Free energy of the Ising model with couplings of both signs on the deltoidal trihexagonal lattice with two types of bond

The infinite deltoidal trihexagonal lattice has sites A to F in each cell (x,y). With a bare letter meaning cell 0, the bonds of type 1 are the translates of A–B, A–C, A–F(0,−1), B–D(−1,0), B–E, C–D, C–E(1,−1), D–F and E–F; those of type 2 are the translates of B–E(0,−1), C–E and E–F(−1,0). Each site has a spin + or −, and δᵢⱼ is 1 for equal spins and 0 otherwise. The Boltzmann weight has a factor (6/5)^δᵢⱼ for each bond of type 1 and (1/2)^δᵢⱼ for each bond of type 2. Up to a shift of the energy's zero, that is H = −ΣJσᵢσⱼ with βJ₁ = 0.091 and βJ₂ = −0.347. Z sums these weights on a box of N sites with free boundaries. Bound p = lim (ln Z)/N, which is −βf per site.

Bounds are rounded outwards (lower ones down, upper ones up). Gaps and percentages come from the printed numbers.

The best product state found is uniform. By Gibbs–Bogoliubov, p is at least any state's entropy plus its mean log weight, here ln 2 + (3/4) ln(6/5) + (1/4) ln(1/2), so p ≥ 0.6566.

Order the sites by y, then x, then letter, and write the weight as a product of one factor W per site, which depends on that site and on a few earlier ones, its shield. Summing over the last site turns its W into a number R(shield), and so on backwards, so each site multiplies Z by between min R and max R. Moving a positive factor from some sites in one W to their translates in another leaves p unchanged, and can make R more even. Each site is numbered 0, and its shield 1, 2, … is the first k of its list, but always includes those before the semicolon, with which it interacts.
A: F(0,−1); E(0,−1), F(−1,0), E(1,−1), D(−1,0), E(2,−1), E(−1,0), F(1,−1), E(3,−1), E(−2,0)
B: A, D(−1,0), E(0,−1); F(−1,0), E(1,−1), E(−1,0), E(2,−1), F(1,−1), E(3,−1), E(−2,0)
C: A, E(1,−1); F(−1,0), B, E(2,−1), E(−1,0), F(1,−1), E(3,−1), E(−2,0), F(2,−1)
D: C; E(1,−1), F(−1,0), E(2,−1), B, F(1,−1), E(3,−1), E(−1,0), F(2,−1), E(4,−1)
E: C, B, F(−1,0); D, E(−1,0), E(2,−1), E(1,−1), F(1,−1), E(3,−1), E(−2,0)
F: E, D; E(2,−1), E(1,−1), F(1,−1), E(3,−1), F(2,−1), E(−1,0), E(4,−1), F(−1,0)
Shield states are listed up to reversing all spins.

With nothing moved, only the sites that interact with site 0 matter.
A: W = (6/5)^δ₀₁, and R = 6/5 + 1 = 11/5 always.
B: W = (6/5)^(δ₀₁ + δ₀₂) · (1/2)^δ₀₃, so R(+++) = 18/25 + 1 = 43/25, R(++−) = 36/25 + 1/2 = 97/50, R(+−+) = R(+−−) = 3/5 + 6/5 = 9/5.
C: W = (6/5)^(δ₀₁ + δ₀₂), so R(++) = 36/25 + 1 = 61/25, R(+−) = 2×6/5 = 12/5.
D: W = (6/5)^δ₀₁, and R = 6/5 + 1 = 11/5 always.
E: W = (6/5)^δ₀₂ · (1/2)^(δ₀₁ + δ₀₃), so R(+++) = 3/10 + 1 = 13/10, R(++−) = R(+−−) = 3/5 + 1/2 = 11/10, R(+−+) = 1/4 + 6/5 = 29/20.
F: W = (6/5)^(δ₀₁ + δ₀₂), so R(++) = 36/25 + 1 = 61/25, R(+−) = 2×6/5 = 12/5.
Hence 11/5 × 43/25 × 12/5 × 11/5 × 11/10 × 12/5 ≤ e^(6p) ≤ 11/5 × 97/50 × 61/25 × 11/5 × 29/20 × 61/25, and 0.660 ≤ p ≤ 0.733.

At k = 2, move factors from 1,3 of B to 0,2 of A and 2,3 of B to 0,2 of D.
A: W = (6/5)^δ₀₁ · (13/14)^δ₀₂, so R(++) = 39/35 + 1 = 74/35, R(+−) = 6/5 + 13/14 = 149/70.
B: W = (6/5)^(δ₀₁ + δ₀₂) · (1/2)^δ₀₃ · (14/13)^(δ₁₃ + δ₂₃), so R(+++) = 0.835 + 1.160 = 1.995, R(++−) = 1.440 + 0.500 = 1.940, R(+−+) = R(+−−) = 0.646 + 1.292 = 1.938.
C: W = (6/5)^(δ₀₁ + δ₀₂), so R(++) = 36/25 + 1 = 61/25, R(+−) = 2×6/5 = 12/5.
D: W = (6/5)^δ₀₁ · (13/14)^δ₀₂, so R(++) = 39/35 + 1 = 74/35, R(+−) = 6/5 + 13/14 = 149/70.
E: W = (6/5)^δ₀₂ · (1/2)^(δ₀₁ + δ₀₃), so R(+++) = 3/10 + 1 = 13/10, R(++−) = R(+−−) = 3/5 + 1/2 = 11/10, R(+−+) = 1/4 + 6/5 = 29/20.
F: W = (6/5)^(δ₀₁ + δ₀₂), so R(++) = 36/25 + 1 = 61/25, R(+−) = 2×6/5 = 12/5.
Hence, rounding outwards, 74/35 × 1.938 × 12/5 × 74/35 × 11/10 × 12/5 ≤ e^(6p) ≤ 149/70 × 1.995 × 61/25 × 149/70 × 29/20 × 61/25, and 0.667 ≤ p ≤ 0.727.

At k = 3, move factors from 1,3 of B to 0,2 of A; 2,3 of B to 0,2 of D; 1,3 of C to 0,3 of A; 2,3 of C to 3,0 of F and 1,3 of E to 0,3 of C.
A: W = (6/5)^δ₀₁ · (15/16)^δ₀₂ · (53/52)^δ₀₃, so R(+++) = 1.147 + 1 = 2.147, R(++−) = 1.125 + 1.019 = 2.144, R(+−+) = 1.223 + 0.938 = 2.161, R(+−−) = 1.200 + 0.956 = 2.156.
B: W = (6/5)^(δ₀₁ + δ₀₂) · (1/2)^δ₀₃ · (16/15)^(δ₁₃ + δ₂₃), so R(+++) = 0.819 + 1.138 = 1.957, R(++−) = 1.440 + 0.500 = 1.940, R(+−+) = R(+−−) = 0.640 + 1.280 = 1.920.
C: W = (6/5)^(δ₀₁ + δ₀₂) · (52/53)^(δ₁₃ + δ₂₃) · (13/11)^δ₀₃, so R(+++) = 1.638 + 0.963 = 2.601, R(++−) = 1.440 + 1.182 = 2.622, R(+−+) = R(+−−) = 1.3914 + 1.1774 ≈ 2.569.
D: W = (6/5)^δ₀₁ · (15/16)^δ₀₂, so R(+++) = R(++−) = 9/8 + 1 = 17/8, R(+−+) = R(+−−) = 6/5 + 15/16 = 171/80.
E: W = (6/5)^δ₀₂ · (1/2)^(δ₀₁ + δ₀₃) · (11/13)^δ₁₃, so R(+++) = R(++−) = R(+−−) = 33/130 + 11/13 = 11/10, R(+−+) = 11/52 + 66/65 = 319/260.
F: W = (6/5)^(δ₀₁ + δ₀₂) · (53/52)^δ₀₃, so R(+++) = 1.468 + 1 = 2.468, R(++−) = 1.440 + 1.019 = 2.459, R(+−+) = R(+−−) = 1.223 + 1.200 = 2.423.
Hence, rounding outwards, 2.144 × 1.920 × 2.568 × 17/8 × 11/10 × 2.423 ≤ e^(6p) ≤ 2.161 × 1.957 × 2.622 × 171/80 × 319/260 × 2.468, and 0.682 ≤ p ≤ 0.713.

Next, arbitrary moved factors are optimized for each side separately, the lower one by a local search. The upper bound is then the Markov entropy decomposition, which replaces the entropy per site by that of a site given its shield. Gaps are relative to Δ = p − 0.6566, the gain over uniformly random states, which is 0.0354 at the midpoint of the best bounds.
k | shield states | p ≥ | p ≤ | gap/Δ | time
1 | 14 | 0.660 | 0.733 | 206% | 0.05 s
2 | 16 | 0.668 | 0.723 | 155% | 0.06 s
3 | 24 | 0.683 | 0.702 | 54% | 0.07 s
4 | 48 | 0.6901 | 0.6939 | 11% | 0.09 s
6 | 192 | 0.69187 | 0.69217 | 0.85% | 0.1 s
8 | 768 | 0.6920197 | 0.6920278 | 0.023% | 0.5 s
10 | 3,072 | 0.69202346 | 0.69202412 | 0.0019% | 12 s

The Bethe approximation, 0.69227, lies 0.69% of Δ above the best upper bound. At k = 6, the upper bound is 0.733 with nothing moved, no better with one-site factors, 0.69222 with pairs, no better with triples and 0.69217 with four-site factors, as with all factors.

The local distribution that attains the k = 10 upper bound has, uncertified, ⟨δᵢⱼ⟩ = 0.543 on type 1 and ⟨δᵢⱼ⟩ = 0.334 on type 2, against 0.500 and 0.500 in the product state. With the weight (1/2)^(δᵢⱼ) changed to w^(δᵢⱼ), the bounds on p are these.
w | product state ≥ | k = 6 ≥ | k = 6 ≤
1/5 | 0.476 | 0.57970 | 0.58069
1/3 | 0.555 | 0.63270 | 0.63331
2/5 | 0.600 | 0.65722 | 0.65769
1/2 | 0.656 | 0.69187 | 0.69217
3/5 | 0.702 | 0.72426 | 0.72445
2/3 | 0.728 | 0.74474 | 0.74487
4/5 | 0.774 | 0.783324 | 0.783377